Two coupled potential curves

(a) A particle on the line with two internal states has H = −d²/dx² + [[V₁, C], [C, V₂]] (ħ²/2m = 1), with V₁ = x², V₂ = x² − x and C = x/2. Enclose its lowest energy E₀.
(b) As in (a), with V₂ = x² − x + 4.

Bounds are rounded outwards (lower ones down, upper ones up). Gaps and percentages come from the rounded numbers as printed.

(a) Each channel obeys −d²/dx² ≥ W′ − W² with a W of its own. So with Uᵢ = Vᵢ + Wᵢ′ − Wᵢ², H ≥ E if U₁ > E and (U₁ − E)(U₂ − E) ≥ C² everywhere.

Take W₁ = W₂ = 3x/4 − 1/4, and E = 1/4. Then
  U₁ − E = 7x²/16 + 3x/8 + 7/16 = (7/16)(x + 3/7)² + 5/14
  U₂ − E = 7x²/16 − 5x/8 + 7/16
  (U₁ − E)(U₂ − E) − C² = 49x⁴/256 − 7x³/64 − 13x²/128 − 7x/64 + 49/256 = (x − 1)²[(49/256)(x + 5/7)² + 3/32] + x²/16
so E₀ ≥ 1/4 = 0.25.

Take W₁ = x/2 and W₂ = x − 1/2, and E = 3/8. Then
  U₁ − E = 3x²/4 + 1/8
  U₂ − E = 3/8
  (U₁ − E)(U₂ − E) − C² = x²/32 + 3/64
so E₀ ≥ 3/8 = 0.375.

Upper bound. Put exp(−a(x − bᵢ)²/2) in channel i, with overlap exp(−a(b₁ − b₂)²/4). For a = 1, b₁ = 2/3 and b₂ = 2/3, the channels' energies are 1/2 + 1/2 + 4/9 = 13/9 and 1/2 + 1/2 − 2/9 = 7/9, and their coupling is 1/3. So E₀ ≤ 10/9 − √((1/3)² + 1/9) = 10/9 − √2/3 < 0.640.

So 0.375 ≤ E₀ ≤ 0.640, a gap of 27% of the height above the lower adiabatic curve's minimum (1.00). Numerically (uncertified) E₀ ≈ 0.6357. On the same scale the lower bounds 0.250 and 0.375 miss it by 39% and 26%, and the upper by 0.43%.

(b) Take W₁ = 19x/20 and W₂ = x − 1/2, and E = 15/16. Then
  U₁ − E = 39x²/400 + 1/80
  U₂ − E = 61/16
  (U₁ − E)(U₂ − E) − C² = 779x²/6400 + 61/1280
so E₀ ≥ 15/16 > 0.937.

For a = 1, b₁ = 0 and b₂ = 1, the channels' energies are 1/2 + 1/2 = 1 and 1/2 + 1/2 + 4 = 5, and their coupling is e^(−1/4)/4. So E₀ ≤ 3 − √(2² + e^(−1/2)/16) < 0.991.

So 0.937 ≤ E₀ ≤ 0.991, a gap of 5.5% of the height above the lower adiabatic curve's minimum (0.978). Numerically (uncertified) E₀ ≈ 0.9781. On the same scale the lower bound misses it by 4.2%, and the upper by 1.3%.